²⁶Ne in Elliott's model with Majorana exchange and spin–orbit coupling: Casimir bounds

²⁶Ne is modelled as two protons and eight neutrons in the sd shell, a finite basis of six oscillator orbitals, outside ¹⁶O. In MeV,
H = −0.05 Q·Q − 0.2 M − 0.5 Σl·s,
where Q = Σ √(16π/5) r²Y₂ is Elliott's quadrupole operator within the shell (oscillator length 1), M sums the exchange of positions over all pairs, and Σl·s is the spin–orbit coupling. Bound the ground-state energy E.

After allowing for any numerical error, bounds are rounded outwards (lower ones down, upper ones up). Gaps come from the printed numbers.

E is at least the sum of the terms' separate minima, which group theory bounds. Q·Q = 4C − 3L(L + 1) ≤ 4C, with the SU(3) Casimir C = λ² + μ² + λμ + 3λ + 3μ. The orbital symmetry is a Young diagram of 10 boxes, with at most four columns (for the four spin–isospin states), the first two holding at least 8. Its greatest C comes from giving its rows to orbitals (n_z, n_x, n_y) in an extreme order, with λ = Σ(n_z − n_x) and μ = Σ(n_x − n_y). For [4 2 2 2],
4·(2,0,0) + 2·(1,1,0) + 2·(1,0,1) + 2·(0,2,0) = (12, 6, 2), so (λ, μ) = (6, 4) and C = 106.
M is fixed by the diagram, as pairs in a row minus pairs in a column: 9 − 12 = −3.
The best eight of the ten diagrams are:
diagram | quanta | (λ, μ) | C | M | −0.2 C − 0.2 M
[4 2 2 2] | (12, 6, 2) | (6, 4) | 106 | −3 | −20.6
[4 2 2 1 1] | 4·(2,0,0) + 2·(1,1,0) + 2·(1,0,1) + (0,2,0) + (0,1,1) = (12, 5, 3) | (7, 2) | 94 | −5 | −17.8
[3 3 2 2] | 3·(2,0,0) + 3·(1,1,0) + 2·(1,0,1) + 2·(0,2,0) = (11, 7, 2) | (4, 5) | 88 | −5 | −16.6
[3 3 2 1 1] | 3·(2,0,0) + 3·(1,1,0) + 2·(0,2,0) + (1,0,1) + (0,1,1) = (10, 8, 2) | (2, 6) | 76 | −7 | −13.8
[4 2 1 1 1 1] | 4·(2,0,0) + 2·(1,1,0) + (1,0,1) + (0,2,0) + (0,1,1) + (0,0,2) = (11, 5, 4) | (6, 1) | 64 | −9 | −11
[3 2 2 2 1] | 3·(2,0,0) + 2·(1,1,0) + 2·(1,0,1) + 2·(0,2,0) + (0,1,1) = (10, 7, 3) | (3, 4) | 58 | −10 | −9.6
[3 3 1 1 1 1] | 3·(2,0,0) + 3·(1,1,0) + (1,0,1) + (0,2,0) + (0,1,1) + (0,0,2) = (10, 6, 4) | (4, 2) | 46 | −11 | −7
[3 2 2 1 1 1] | 3·(2,0,0) + 2·(1,1,0) + 2·(1,0,1) + (0,2,0) + (0,1,1) + (0,0,2) = (10, 5, 5) | (5, 0) | 40 | −13 | −5.4

Next, l·s is 1 in d5/2, 0 in s1/2 and −3/2 in d3/2. Filling in that order with protons and with neutrons, Σl·s ≤ [2·1] + [6·1 + 2·0] = 8. Together, E ≥ −20.6 − 0.5·8 = −24.6 MeV.

The density-matrix conditions DQG (⟨O†O⟩ ≥ 0 for O quadratic in the nucleon operators) and T1, T2 (⟨O†O + OO†⟩ ≥ 0 for cubic O), averaged over isospin with ⟨T²⟩ ≥ 12, treat the terms together. The caps Q·Q ≤ 424, M ≤ −3 and Σl·s ≤ 8 can be added to them. Gaps to the best upper bound are shares of the quadrupole energy's cap, 21.2 MeV, and the relaxations' means are uncertified.
method | bound | gap | ⟨Q·Q⟩ | ⟨M⟩ | ⟨Σl·s⟩ | time
separate minima | ≥ −24.60 | 17% | – | – | – | –
DQG | ≥ −35.90 | 71% | 712.00 | 1.50 | 0.00 | 90 ms
DQG, caps | ≥ −23.49 | 12% | 424.00 | −3.00 | 5.77 | 80 ms
DQG, T1, T2 | ≥ −25.07 | 20% | 497.84 | −1.80 | 1.07 | 0.8 s
DQG, T1, T2, caps | ≥ −22.78 | 8.8% | 424.00 | −3.00 | 4.35 | 0.9 s
Hartree–Fock | ≤ −18.05 | – | 361.71 | −3.21 | 1.22 | 80 ms
diagonalization | ≤ −20.92 | – | 418.12 | −3.16 | 1.30 | 0.2 s

The DQG optimum exceeds Q·Q's cap by 288 and M's cap by 4.5. Adding one cap alone raises its bound to −23.76 for Q·Q and −33.01 for M, and the other changes nothing to these digits. With T1 and T2, the optimum exceeds Q·Q's cap by 73.84 and M's cap by 1.2. Bounding only the mean of T² admits states of lower isospin, for which these caps needn't hold. In the best trial state, the terms fall short of their caps by 0.05·(424 − 418.12) ≈ 0.29 MeV (Q·Q), 0.2·(−3 − (−3.16)) ≈ 0.03 MeV (M) and 0.5·(8 − 1.30) ≈ 3.35 MeV (Σl·s). In all, −22.78 ≤ E ≤ −20.92 MeV, with the lower bound from the row for DQG, T1, T2 and caps, whose own certificate isn't printed. Since no other term can pass its cap, the ground state has ⟨Q·Q⟩ ≥ (20.92 − 0.2·(−3) − 0.5·8)/0.05 ≥ 350.